Temple and Schur bounds for Mn₅ as a triangular bipyramid

All 5 sites are Mn²⁺ (s = 5/2). H = Σ J Sᵢ·Sⱼ over 9 bonds (model values, cm⁻¹):
J = 6 on 1–4, 1–5, 2–5, 3–4, 3–5
J = 4 on 2–4
J = 2 on 1–2, 1–3, 2–3
Bound E(S), the lowest energy of total spin S, and find the ground state's spin.

Bounds are rounded outwards (lower ones down, upper ones up), and the squared elements w and the terms of Schur's sum are rounded up. Errors and differences come from the printed numbers.

With S(…) summing spins, H is H₀ = 2 S₁·S₃ + 2 S(1,3)·S₂ + 6 S(1,2,3)·S(4,5) plus V = −2 S₂·S₄. If S(1,3), S(1,2,3) and S(4,5) have spins a, b and c, H₀ has Kambe's levels ε = −2 b(b+1) − 3 c(c+1) + 3 S(S+1) − 26.25. Also −2 S₂·S₄ ≥ −2×(5/2)×(5/2) = −12.5.

By Weyl, a sector's nth level is at least its nth ε − 12.5; ρ is this bound for n = 2. Its first Kambe state has ⟨H⟩ = η ≥ E, where each bond of V adds J × projection factors × the dot product of the groups it joins. V's squared elements w to other states follow from 6j symbols, and only nonzero ones are listed. Temple gives E ≥ η − Σw/(ρ − η) if η < ρ. The Schur complement gives E ≥ L if L < ρ and Σ w/(ε − 12.5 − L) ≤ η − L.

S = 5/2, 111 multiplets: (a, b, c) = (5, 15/2, 5) at ε = −217.5, (4, 13/2, 5) at −187.5, (5, 13/2, 5) at −187.5, (3, 11/2, 5) at −161.5, …
  η = −217.5 − 2×(1/3)×(1/2)×(−85/2) = −610/3, between −203.33334 and −203.33333, and ρ = −200.
  To (5, 13/2, 5) at −187.5: w = 2²×50/63 < 3.1747
  To (5, 13/2, 4) at −157.5: w = 2²×50/21 < 9.5239
  Temple: E ≥ −203.33334 − 12.6986/3.33333 ≥ −207.143.
  Schur: L = −204.342 works, as 3.1747/4.342 + 9.5239/34.342 ≤ 0.73117 + 0.27733 = 1.0085 ≤ 1.00866.

S = 3/2, 84 multiplets: (a, b, c) = (4, 13/2, 5) at ε = −202.5, (5, 13/2, 5) at −202.5, (3, 11/2, 5) at −176.5, (4, 11/2, 5) at −176.5, …
  η = −202.5 − 2×(5/13)×(1/2)×(−75/2) = −2445/13, between −188.077 and −188.0769. The lowest ε is degenerate, so Weyl's E ≥ −215 stands.

S = 7/2, 120 multiplets: (a, b, c) = (5, 15/2, 5) at ε = −196.5, (4, 13/2, 5) at −166.5, (5, 13/2, 5) at −166.5, (5, 15/2, 4) at −166.5, …
  η = −196.5 − 2×(1/3)×(1/2)×(−39) = −183.5, and ρ = −179.
  To (5, 13/2, 5) at −166.5: w = 2²×51/28 < 7.286
  To (5, 15/2, 4) at −166.5: w = 2²×119/144 < 3.306
  To (5, 13/2, 4) at −136.5: w = 2²×136/63 < 8.635
  Temple: E ≥ −183.5 − 19.227/4.5 ≥ −187.773.
  Schur: L = −185.394 works, as 7.286/6.394 + 3.306/6.394 + 8.635/36.394 ≤ 1.1396 + 0.5171 + 0.2373 = 1.894 ≤ 1.894.

S = 1/2, 45 multiplets: (a, b, c) = (3, 11/2, 5) at ε = −185.5, (4, 11/2, 5) at −185.5, (5, 11/2, 5) at −185.5, (2, 9/2, 5) at −163.5, …
  η = −185.5 − 2×(5/11)×(1/2)×(−65/2) = −1878/11, between −170.7273 and −170.7272. The lowest ε is degenerate, so Weyl's E ≥ −198 stands.

Diagonalization certifies −203.64405 ≤ E(5/2) ≤ −203.64404. Errors from that upper end, relative to η − E ≈ −203.33333 + 203.64404 = 0.31071, with Schur and Ritz keeping the lowest Kambe states exactly:
  Weyl: ≥ −230 (8482%)
  Temple: ≥ −207.143 (1126%)
  1 state: ≥ −204.342 (225%), ≤ −203.33333 (100%)
  3 states: ≥ −203.757 (36%), ≤ −203.456 (61%)
  6 states: ≥ −203.756 (36%), ≤ −203.457 (60%)
  12 states: ≥ −203.64488 (0.27%), ≤ −203.6405 (1.1%)
  20 states: ≥ −203.64426 (0.071%), ≤ −203.6429 (0.37%)

For other spins Weyl gives E(9/2) ≥ −182 from (5, 15/2, 5), E(11/2) ≥ −149 from (5, 15/2, 5), E(13/2) ≥ −110 from (5, 15/2, 5), and no less for the rest. That leaves S = 3/2 and 5/2 open. With every sector diagonalized, E(5/2) ≤ −203.64404 and any other spin has E ≥ −192.4603, so 5/2 is lowest, by at least 11.18374 cm⁻¹.